Local energies for the quantum dimer model on a graph of twelve sites and 22 bonds

The bonds ⟨ij⟩ are 1–2, 2–3, 2–4, 2–5, 3–5, 3–6, 4–5, 4–7, 4–8, 5–6, 5–8, 5–9, 6–9, 7–8, 7–10, 7–11, 8–9, 8–11, 8–12, 9–12, 10–11, 11–12. The states are the coverings of all sites by disjoint bonds. Each way of re-pairing two dimers has amplitude −t, and adds v to the energy of the covering that allows it. Enclose the lowest eigenvalue E₀ for
  (a) t = 3; v = −1
  (b) t = 1; v = −4
  (c) t = 1; v = 2

Bounds are rounded outwards (lower ones down, upper ones up). Percentages come from the rounded numbers as printed.

(a) No off-diagonal element is positive, so by Perron–Frobenius some ground state is nonnegative and has every symmetry. The amplitudes are ψ₁ on [1–2 3–5 4–7 6–9 8–12 10–11], ψ₂ on [1–2 3–5 4–8 6–9 7–10 11–12], ψ₃ on [1–2 3–6 4–5 7–8 9–12 10–11], ψ₄ on [1–2 3–6 4–5 7–10 8–9 11–12], ψ₅ on [1–2 3–6 4–5 7–10 8–11 9–12], ψ₆ on [1–2 3–6 4–7 5–8 9–12 10–11], ψ₇ on [1–2 3–6 4–7 5–9 8–12 10–11], ψ₈ on [1–2 3–6 4–8 5–9 7–10 11–12]. On the amplitudes, H acts as
  (Hψ)₁ = −ψ₁ − 3ψ₇
  (Hψ)₂ = −ψ₂ − 3ψ₈
  (Hψ)₃ = −2ψ₃ − 3ψ₅ − 3ψ₆
  (Hψ)₄ = −2ψ₄ − 3ψ₅ − 3ψ₈
  (Hψ)₅ = −3ψ₃ − 3ψ₄ − 2ψ₅
  (Hψ)₆ = −3ψ₃ − 2ψ₆ − 3ψ₇
  (Hψ)₇ = −3ψ₁ − 3ψ₆ − 2ψ₇
  (Hψ)₈ = −3ψ₂ − 3ψ₄ − 2ψ₈
The row sums are −4, −4, −8, −8, −8, −8, −8, −8, so E₀ ≥ −8 (Gershgorin).

For any positive ψ, the lowest level is a weighted average of the entry-by-entry ratios Hψ/ψ, as the overlap of ψ with that nonnegative ground state shows. So the least ratio is a lower bound (Barta), while ⟨H⟩ is an upper bound. ψ = (5, 5, 17, 15, 17, 15, 11, 11) gives Hψ = (−38, −38, −130, −114, −130, −114, −82, −82), with ratios of about −7.6, −7.6, −7.65, −7.6, −7.65, −7.6, −7.45, −7.45. The least gives E₀ ≥ −130/17 ≥ −7.6471, and ⟨H⟩ = (−190 − 190 − 2210 − 1710 − 2210 − 1710 − 902 − 902)/(25 + 25 + 289 + 225 + 289 + 225 + 121 + 121) = −1253/165 ≤ −7.5939.

ψ = (17, 17, 60, 52, 60, 52, 37, 37) gives Hψ = (−128, −128, −456, −395, −456, −395, −281, −281), with ratios of about −7.53, −7.53, −7.6, −7.60, −7.6, −7.60, −7.59, −7.59. The least gives E₀ ≥ −38/5 = −7.6, and ⟨H⟩ = (−2176 − 2176 − 27360 − 20540 − 27360 − 20540 − 10397 − 10397)/(289 + 289 + 3600 + 2704 + 3600 + 2704 + 1369 + 1369) ≤ −7.5952.

Hence −7.6 ≤ E₀ ≤ −7.5952, a gap of 0.086% of the trial energy's depth below the best unsymmetrized configuration (at −2). Numerically (uncertified) E₀ ≈ −7.59524, so the lower bound has over 99% of the slack.

(b) Now
  (Hψ)₁ = −4ψ₁ − ψ₇
  (Hψ)₂ = −4ψ₂ − ψ₈
  (Hψ)₃ = −8ψ₃ − ψ₅ − ψ₆
  (Hψ)₄ = −8ψ₄ − ψ₅ − ψ₈
  (Hψ)₅ = −ψ₃ − ψ₄ − 8ψ₅
  (Hψ)₆ = −ψ₃ − 8ψ₆ − ψ₇
  (Hψ)₇ = −ψ₁ − ψ₆ − 8ψ₇
  (Hψ)₈ = −ψ₂ − ψ₄ − 8ψ₈
The row sums are −5, −5, −10, −10, −10, −10, −10, −10, so E₀ ≥ −10.

ψ = (2, 2, 19, 16, 19, 16, 10, 10) gives Hψ = (−18, −18, −187, −157, −187, −157, −98, −98), with ratios of about −9, −9, −9.84, −9.81, −9.84, −9.81, −9.8, −9.8. The least gives E₀ ≥ −187/19 ≥ −9.8422, and ⟨H⟩ = (−36 − 36 − 3553 − 2512 − 3553 − 2512 − 980 − 980)/(4 + 4 + 361 + 256 + 361 + 256 + 100 + 100) = −7081/721 ≤ −9.8210.

ψ = (3, 3, 34, 28, 34, 28, 17, 17) gives Hψ = (−29, −29, −334, −275, −334, −275, −167, −167), with ratios of about −9.67, −9.67, −9.82, −9.82, −9.82, −9.82, −9.82, −9.82. The least gives E₀ ≥ −167/17 ≥ −9.8236, and ⟨H⟩ = (−87 − 87 − 11356 − 7700 − 11356 − 7700 − 2839 − 2839)/(9 + 9 + 1156 + 784 + 1156 + 784 + 289 + 289) ≤ −9.8221.

Hence −9.8236 ≤ E₀ ≤ −9.8221, a gap of 0.082% of the trial energy's depth below the best unsymmetrized configuration (at −8). Numerically E₀ ≈ −9.82218, so the lower bound has 95% of the slack.

(c) Now
  (Hψ)₁ = 2ψ₁ − ψ₇
  (Hψ)₂ = 2ψ₂ − ψ₈
  (Hψ)₃ = 4ψ₃ − ψ₅ − ψ₆
  (Hψ)₄ = 4ψ₄ − ψ₅ − ψ₈
  (Hψ)₅ = −ψ₃ − ψ₄ + 4ψ₅
  (Hψ)₆ = −ψ₃ + 4ψ₆ − ψ₇
  (Hψ)₇ = −ψ₁ − ψ₆ + 4ψ₇
  (Hψ)₈ = −ψ₂ − ψ₄ + 4ψ₈
The row sums are 1, 1, 2, 2, 2, 2, 2, 2, so E₀ ≥ 1.

ψ = (5, 5, 2, 2, 2, 2, 3, 3) gives Hψ = (7, 7, 4, 3, 4, 3, 5, 5), with ratios of about 1.4, 1.4, 2, 1.5, 2, 1.5, 1.67, 1.67. The least gives E₀ ≥ 7/5 = 1.4, and ⟨H⟩ = (35 + 35 + 8 + 6 + 8 + 6 + 15 + 15)/(25 + 25 + 4 + 4 + 4 + 4 + 9 + 9) = 32/21 ≤ 1.5239.

ψ = (19, 19, 4, 6, 4, 6, 10, 10) gives Hψ = (28, 28, 6, 10, 6, 10, 15, 15), with ratios of about 1.47, 1.47, 1.5, 1.67, 1.5, 1.67, 1.5, 1.5. The least gives E₀ ≥ 28/19 ≥ 1.4736, and ⟨H⟩ = (532 + 532 + 24 + 60 + 24 + 60 + 150 + 150)/(361 + 361 + 16 + 36 + 16 + 36 + 100 + 100) = 766/513 ≤ 1.4932.

Hence 1.4736 ≤ E₀ ≤ 1.4932, a gap of 3.9% of the trial energy's depth below the best unsymmetrized configuration (at 2). Numerically E₀ ≈ 1.4915, so the lower bound has 91% of the slack.